Bounds from closed walks for the Hubbard model on the edge-centred cubic lattice at n = 1

Spin-½ electrons move on an infinite three-dimensional lattice with sites A, B, C and D in each cell. Each cell's bonds, with the far end's cell offset in brackets, are A–B, A–C, A–D, B–A(1,0,0), C–A(0,1,0), D–A(0,0,1). Coordination numbers are 6 for A, and 2 for B, C and D.

  H = −Σ_bonds t T_ij + Σ_sites U d_i,

with T_ij = Σ_σ (c†_iσ c_jσ + h.c.), n_i = n_i↑ + n_i↓ and d_i = n_i↑ n_i↓. Here t = 1 and U = 8. There is n = 1 electron per site, and e is the ground-state energy per site. What do closed walks prove about e and ⟨d⟩?

Bounds are rounded outwards (lower ones down, upper ones up), and a tiny safety margin can shift even round values. Gaps come from the printed bounds, as does the percentage after “at least”, which is rounded down.

The Langer–Mattis bound. The lattice is bipartite, with A on one side and B, C and D on the other, so averaging over particle–hole conjugation makes every ⟨n_iσ⟩ = ½. Then b_iσ = (2n_i,−σ − 1)c_iσ has {b, b†} = 1 and ⟨{c, b†}⟩ = 0, so c and b obey Pauli's principle as two orbitals would. Since d = (c†b + b†c)/4 + n_σ/2, H is quadratic in them apart from U/4 per site, and a level ε of the hopping matrix gives the block [[ε, 1], [1, 0]] for each spin. Filling the negative levels gives
  e ≥ 2 − avg √(ε² + 4),
where avg is the mean over that matrix's spectrum. The Fermi sea in a staggered magnetic field ±Δ has ⟨d_i⟩ = ¼ − m_i², m_i being its staggered shift of ⟨n_i↑⟩. With |U|m² ≥ 2Δm − Δ²/|U|,
  e ≤ 2 + Δ²/8 − avg √(ε² + Δ²).

At wave vector k the levels solve ε⁴ − (6 + 2 cos k₁ + 2 cos k₂ + 2 cos k₃)ε² = 0. Let w count the walks of j steps to each site. Then Σw², averaged over the start, is M_2j = avg ε^2j.
  From A, by j:
    1: 1 on B(−1,0,0), C(0,−1,0), D(0,0,−1), B, C, D. Σw² = 6.
    2: 6 on A; 1 on A(−1,0,0), A(0,−1,0), A(0,0,−1), A(0,0,1), A(0,1,0), A(1,0,0). Σw² = 42.
    3: 7 on 6 sites; 1 on 30 sites. Σw² = 324.
    4: 42 on A; 12 on 6 sites; 2 on 12 sites; 1 on 6 sites. Σw² = 2682.
    5: 54 on 6 sites; 14 on 24 sites; 13 on 6 sites; 2 on 48 sites; 1 on 30 sites. Σw² = 23436.
    6: 324 on A; 123 on 6 sites; 36 on 12 sites; 18 on 6 sites; 6 on 8 sites; 3 on 24 sites; 1 on 6 sites. Σw² = 213756.
  From B (and likewise C and D), by j:
    1: 1 on A, A(1,0,0). Σw² = 2.
    2: 2 on B; 1 on B(−1,0,0), C(0,−1,0), D(0,0,−1), C, D, C(1,−1,0), D(1,0,−1), B(1,0,0), C(1,0,0), D(1,0,0). Σw² = 14.
    3: 7 on A, A(1,0,0); 1 on A(−1,0,0), A(0,−1,0), A(0,0,−1), A(0,0,1), A(0,1,0), A(1,−1,0), A(1,0,−1), A(1,0,1), A(1,1,0), A(2,0,0). Σw² = 108.
    4: 14 on B; 8 on 10 sites; 2 on 4 sites; 1 on 42 sites. Σw² = 894.
    5: 54 on A, A(1,0,0); 14 on 8 sites; 13 on A(−1,0,0), A(2,0,0); 2 on 16 sites; 1 on 10 sites. Σw² = 7812.
    6: 108 on B; 68 on 8 sites; 67 on B(−1,0,0), B(1,0,0); 28 on 4 sites; 16 on 24 sites; 15 on 16 sites; 14 on B(−2,0,0), B(2,0,0); 4 on 4 sites; 2 on 60 sites; 1 on 42 sites. Σw² = 71252.
So M_2 = (6 + 3 × 2)/4 = 3, M_4 = (42 + 3 × 14)/4 = 21, M_6 = (324 + 3 × 108)/4 = 162, M_8 = (2682 + 3 × 894)/4 = 1341, M_10 = 11718 and M_12 = 106878.

In x = ε², the square root has negative even derivatives and positive odd ones. So Gauss's quadrature overestimates its mean, and Radau's, with an extra node at x = 0, underestimates it.
  One Gauss node, at M_2: e ≥ 2 − √(3 + 4) ≥ −0.6458.
  One Radau node, at M_4/M_2 = 7 with weight M_2²/M_4 = 3/7, and Δ = 3.7: 2 + 1.71125 − (4/7) × 3.7 − (3/7)√(7 + 13.69) gives e ≤ −0.3524.
More nodes are zeros of the orthogonal polynomials P_(j+1) = εP_j − a_j P_(j−1), with a_j = 3, 4, 1.25, 5.55, 252/185, 35570/6993. Each sum is of weight × square root, and its bound is certified from unrounded values.
  Gauss, to M_6: 4x² − 33x + 15 = 0 at 0.48280 and 7.76720; 0.65444 × 2.11726 + 0.34556 × 3.43034 ≈ 2.57101, so e ≥ −0.5711.
  Radau, to M_8, Δ = 3.7: 5x² − 69x + 213 = 0 at 4.66170 and 9.13830; 0.52113 × 3.70000 + 0.30739 × 4.28389 + 0.17148 × 4.77790 ≈ 4.06432, so e ≤ −0.3530.
  Gauss, to M_10: 37x³ − 561x² + 1992x − 189 = 0 at 0.09754, 5.44250 and 9.62212; 0.55343 × 2.02424 + 0.32321 × 3.07287 + 0.12336 × 3.69082 ≈ 2.56876, so e ≥ −0.5688.
  Radau, to M_12, Δ = 3.7: 189x³ − 3827x² + 23442x − 41919 = 0 at 3.17914, 6.78064 and 10.28890; 0.50912 × 3.70000 + 0.15768 × 4.10721 + 0.26495 × 4.52445 + 0.06825 × 4.89683 ≈ 4.06433, so e ≤ −0.3530.
Walks of 16, 24 or 32 steps give −0.5687 ≤ e ≤ −0.3530, in <0.1 s. By Radau's rule the lower formula is at most −0.5686.

Anderson's bound instead spreads one cell of H − μN over equivalent terms of an operator h on the sites B011 C101 D110 A111 B111 C111, numbered from 1, and takes its lowest level over all particle numbers. Sites are named by position, so B100 is site B of cell (1,0,0). The best weights, at μ = 4, round to
  h = −6(T_14 + T_24 + T_34 + T_45 + T_46)/5 + 8 d_4 + 24(d_1 + d_2 + d_3 + d_5 + d_6)/5 − 4 n_4 − 12(n_1 + n_2 + n_3 + n_5 + n_6)/5.
With 0, 1, 2, … electrons the lowest levels are about 0.00, −6.00, −10.22, −12.41, −14.63, −16.79, −18.400, −16.79, −14.63, −12.41, −10.22, −6.00, 0.00. The proved minimum gives e ≥ [−18.4001 + 4 × 4]/4 ≥ −0.6001.
Below, U varies, and the best bounds' gap is relative to |upper bound|.
U | Langer–Mattis | cluster | upper bound | gap
2 | −0.9717 | −1.0983 | −0.8540 | 14%
4 | −0.8001 | −0.8925 | −0.6067 | 32%
8 | −0.5687 | −0.6001 | −0.3530 | 61%
16 | −0.3416 | −0.3306 | −0.1845 | 79%
32 | −0.1827 | −0.1682 | −0.0933 | 80%
The cluster is better at U = 16 and 32. At large U the two formulas tend to −6/|U| and −3/|U|.

At U = 8, a Hartree–Fock state (local spins up to 0.47, a net spin of 0.25 per site) improves the upper bound to −0.3572, so at least 1% of the gap between the two 32-step bounds lies on the upper side. Thus −0.5687 ≤ e ≤ −0.3572. The lower bound comes from walks of 32 steps, by a separate certificate that is not shown. Since e is concave in U with slope ⟨d⟩, the chord to U = 32 gives ⟨d⟩ ≥ (−0.1682 + 0.3572)/24 ≥ 0.007, and that to U = 2 gives ⟨d⟩ ≤ (−0.3572 + 0.9717)/6 ≤ 0.103. Uncertified, the lower formula's slope is 0.044, and the best trial state has 0.041.